Relaxation rate of a birth–death process with stimulated and spontaneous emission

A count n = 0, 1, 2, … rises by one at rate b(n) = (n + 1) (stimulated and spontaneous emission) and falls by one at rate d(n) = 4 min(n, 2) + 3 max(n − 2, 0) (service + impatience). Bound the generator's gap Δ, with no cut-off on n.

Bounds are rounded outwards (lower ones down, upper ones up), and the constant B in Hardy's inequality is rounded up. Percentages come from the printed bounds.

For any observable f, the differences f(n+1) − f(n) decay under a tridiagonal matrix whose row n is −d(n), a(n) = b(n) + d(n+1), −b(n+1). Constants drop out, so its lowest level is Δ. A positive trial vector with successive ratios v(n) gives Chen's Barta-type bound Δ ≥ inf κ(n), κ = a(n) − d(n)/v(n−1) − b(n+1)v(n).
With v = 1, κ = 2 for n ≥ 2, and runs 3, 3, 2, 2, 2, 2, …. Its least value is at n = 2, so Δ ≥ 2.
With v = 6/5, κ = (9n + 58)/30 for n ≥ 2, and runs 2.6, 46/15, 38/15, 17/6, 47/15, 103/30, …. Its least value is at n = 2, so Δ ≥ 38/15.

From π(n+1)/π(n) = b(n)/d(n+1), the equilibrium π runs 0.748, 0.187, 0.047, 0.013, 0.0036, …, with median 0. Hardy's inequality gives Δ ≥ 1/(4B), where B is the largest product of a tail's probability and the resistance Σ1/(πb) between it and the median. From the unrounded π, the largest is 0.2518 × 1.336 for n ≥ 1. So Δ ≥ 1/(4 × 0.337) ≥ 0.741.

To force κ ≥ x, take p(n) = b(n+1)v(n) from the pivots p(n) = a(n) − x − b(n)d(n)/p(n−1):
n | b | d | a | p at x = 2.78, rounded down | at 2.8, up
0 | 1 | 0 | 5 | 2.22 | 2.2
1 | 2 | 4 | 10 | 3.61 | 3.57
2 | 3 | 8 | 14 | 4.57 | 4.48
3 | 4 | 11 | 18 | 5.59 | 5.38
4 | 5 | 14 | 22 | 6.69 | 6.19
5 | 6 | 17 | 26 | 7.97 | 6.73
6 | 7 | 20 | 30 | 9.65 | 6.4
7 | 8 | 23 | 34 | – | 2.45
8 | 9 | 26 | 38 | – | −60.3
As p(6) ≥ (6/5)b(7), continue with v = 6/5. Then κ(7 + j) − 2.78 ≥ (45j + 188)/150 ≥ 0, so Δ ≥ 2.78. The pivot −60.3 shows that a finite block has a level at or below 2.8, so Δ ≤ 2.8.

The same two tests, with x optimized:
pivots kept | tail v | Δ ≥ | Δ ≤ | width over the best upper bound | seconds
2 | 13/10 | 2.64 | 3.73 | 39% | 0.02
4 | 9/8 | 2.7796 | 3.01 | 8.3% | 0.02
6 | 11/10 | 2.7861 | 2.839 | 1.9% | 0.02
9 | 21/20 | 2.78913 | 2.7936 | 0.16% | 0.03
11 | 21/20 | 2.78915 | 2.78992 | 0.028% | 0.02
13 | 21/20 | 2.78916 | 2.78930 | 0.0050% | 0.02
15 | 21/20 | 2.78917 | 2.78920 | 0.0011% | 0.02

So 2.78917 ≤ Δ ≤ 2.78920, a width of 0.0011% of the upper bound. Hardy reaches 27% of that bound, and v = 6/5 reaches 91%. The test function n has ⟨b⟩/Var n ≈ 1.34/0.477, about 1.01 times that bound (uncertified).